Ground-state bootstrap of coupled anharmonic modes

On the whole of ℝ², with ħ = 1, H = ½(p_x² + p_y²) + V and
  V = x² + 0.5x⁴ + y² + 0.25y⁴ − 0.25x²y − 0.5y.
Bound the ground energy E₀ on both sides.

Bounds, including derived ones, are rounded outwards (lower ones down, upper ones up). Widths and growth factors come from the printed numbers, and keep two significant digits.

The ground state is invariant under x → −x. The partial derivatives of V are
  V_x = 2x³ − 0.5xy + 2x
  V_y = y³ − 0.25x² + 2y − 0.5
Stationarity, ⟨[H, O]⟩ = 0, gives
  O = xp_x: ⟨p_x²⟩ = 2⟨x⁴⟩ − 0.5⟨x²y⟩ + 2⟨x²⟩
  O = yp_y: ⟨p_y²⟩ = ⟨y⁴⟩ − 0.25⟨x²y⟩ + 2⟨y²⟩ − 0.5⟨y⟩
  O = p_y: ⟨y³⟩ − 0.25⟨x²⟩ + 2⟨y⟩ − 0.5 = 0
So E₀ = ⟨ε⟩, with ε = 1.5x⁴ + 0.75y⁴ − 0.625x²y + 2x² + 2y² − 0.75y.

Every state has ⟨O†O⟩ ≥ 0, and the ground state also has ⟨O†[H, O]⟩ ≥ 0, as O cannot lower its energy. For O = ∂_x + W, with a polynomial W, these are ⟨P⟩ ≥ 0 and ⟨N⟩ ≥ 0, where
  P = xV_x + W² − W_x, N = ½V_xx − 2WV_x + 0.5|∇W|², and likewise in the other variables.

From below:
  O = ∂_x + 1.6x: P₁ = 2x⁴ − 0.5x²y + 4.56x² − 1.6
  O = ∂_y − 0.3 + 1.5y − 0.2x² + 0.1y²: P₂ = 0.04x⁴ − 0.04x²y² + 1.01y⁴ − 0.85x²y + 0.3y³ + 0.12x² + 4.19y² − 1.6y − 1.41
  ε − 0.5P₁ − 0.5P₂ = 0.48x⁴ + 0.02x²y² + 0.245y⁴ + 0.05x²y − 0.15y³ − 0.34x² − 0.095y² + 0.05y + 1.505
This equals 1.414 + vᵀGv, where the positive pivots of G's Gaussian elimination show that it is a sum of squares:
  v = (y², x², y, 1), G = [0.245, 0.01, −0.075, −0.08; 0.01, 0.48, 0.025, −0.17; −0.075, 0.025, 0.065, 0.025; −0.08, −0.17, 0.025, 0.091], pivots ≈ 0.25, 0.48, 0.040, 0.0043
Hence E₀ ≥ 1.414.

From above:
  O = ∂_x + 2.1x: N₃ = −8.4x⁴ + 2.1x²y − 5.4x² − 0.25y + 3.205
  O = ∂_y + 1.8y: N₄ = −3.6y⁴ + 0.9x²y − 5.7y² + 1.8y + 2.62
  −ε − 0.27N₃ − 0.31N₄ − 0.08V_y = 0.768x⁴ + 0.366y⁴ − 0.221x²y − 0.08y³ − 0.522x² − 0.233y² + 0.0995y − 1.63755
This equals −1.78 + vᵀGv:
  v = (y², x², y, 1), G = [0.366, 0, −0.04, −0.13; 0, 0.768, −0.1105, −0.261; −0.04, −0.1105, 0.027, 0.04975; −0.13, −0.261, 0.04975, 0.14245], pivots ≈ 0.37, 0.77, 0.0067, 0.0070
Hence E₀ ≤ 1.78.

Give weight 1 to x and y and weight 2 to each momentum. Both conditions, for all O up to a total weight, and stationarity, for products of two such O, form a semidefinite program in the moments. Its least and greatest ⟨H⟩ bound E₀, and its duals are checked exactly. The width between the bounds is relative to the zero-point energy, E₀ − min V ≈ 1.63.

constraints | free moments | lower | upper | width | seconds
⟨V⟩ with position moments only | 8 | −0.0616 | none | — | 0.02
weight 2, without ⟨O†[H, O]⟩ ≥ 0 | 7 | 1.44 | none | — | 0.03
weight 2 (8 operators) | 10 | 1.44 | 1.76 | 0.20 | 0.04
weight 3 (16 operators) | 20 | 1.56426 | 1.5715 | 0.0044 | 0.07
weight 4 (30 operators) | 30 | 1.5647576 | 1.564806 | 3.0×10⁻⁵ | 0.2
weight 5 (50 operators) | 48 | 1.56475869 | 1.56475872 | 1.8×10⁻⁸ | 0.6

Trial states give E₀ ≤ 1.56519 (Hartree product) and E₀ ≤ 1.56475870 (44 oscillator states a variable). The bootstrap's upper bound passes the first at weight 4.

With constraints left out at weight 3, each bound's distance from the opposite end of the best interval, [1.56475869, 1.56475870], grows by the factor in brackets:

restriction | lower | upper
⟨O†O⟩ only without momenta | 0.77 (×1600) | 1.74 (×26)
⟨O†[H, O]⟩ ≥ 0 only to weight 2, stationarity kept | 1.44 (×250) | 1.76 (×29)
⟨O†O⟩ only to weight 2 | 1.44 (×250) | 1.76 (×29)
no O of weight 3 acts on x | 1.485 (×160) | 1.70 (×20)
no O of weight 3 acts on y | 1.520 (×90) | 1.637 (×11)

The same constraints bound other means. The further columns are uncertified.

mean of | certified at weight 3 | a loose optimum at weight 2, without ⟨O†[H, O]⟩ ≥ 0 | Hartree product state
y | [0.1970, 0.1990] | 0.19 | 0.20
x² | [0.2674, 0.2715] | 0.31 | 0.27
y² | [0.3296, 0.3319] | 0.36 | 0.33
x²y² | [0.0895, 0.0962] | 0.11 | 0.090
x⁴ | [0.2069, 0.2145] | 0.099 | 0.21
p_x² | [0.9281, 0.9365] | 0.80 | 0.93

O = x + 0.05xy − 0.06x³ has zero mean, ⟨O[H, O]⟩ ≤ 0.4655 and ⟨O²⟩ ≥ 0.248, so E₁ − E₀ ≤ 1.878 (diagonalization gives 1.707). The variance of y is at least 0.289, so the dipole sum rule makes its polarizability at least 4 × 0.289² ≥ 0.334. The harmonic approximation min V + ½Σω, with min V ≈ −0.062 and ω ≈ 1.37, 1.48, gives 1.363, which is provably too low.